Bound states of a waveguide junction with four leads

· ↑ ·
← A →
· ↓ ·

The lettered column is 2 wide, and the row is 1 high. Each arrow continues its row or column to infinity. With hard walls, bound the eigenvalues λₙ of −∇² below the continuum.

Bounds are rounded outwards (lower ones down, upper ones up). Gaps and percentages come from the printed numbers.

The leads are 1 and 2 wide, so the continuum's edge is π²/4 = 2.467401. Cutting off the leads and separating these pieces, with Neumann conditions on all sides that aren't entirely wall, can only lower any level that lies below the edge:

piece | size | hard on | levels/π²
A | 2×1 | no side | 0 + 0 = 0; too high: (1/2)² + 0 = 1/4

With one value below 1/4, at most one level lies there. Hard walls around A give 5/4, too high to show binding.

Cut each lead off. A hard wall at the cut raises the levels. A Robin wall with the coefficient κ = √(t − ε), where t is that lead's threshold, can only lower any level that lies below the energy ε. With ε at the edge, finite elements (Lehmann–Goerisch from below, Ritz from above) bracket the count:

lead kept, in widths | Robin levels ≥ | hard levels ≤ | count | time
0 | 1.359, 5.834 | 12.35 | 0 to 1 | 0.2 s
1/2 | 2.184, 3.544 | 3.077 | 0 to 1 | 0.3 s
3/2 | 2.308, 2.667 | 2.409, 3.267 | 1 | 0.4 s

Putting ε at the level gives the lower bound below, and trial tails that decay at the rate κ give the upper one. Binding is the edge minus the upper bound.

n | widest lead's κ | lower | upper | binding/edge | gap/binding
1 | 0.3518 | 2.34347 | 2.34354 | 5.02% | 0.057%

So exactly one level lies below the edge.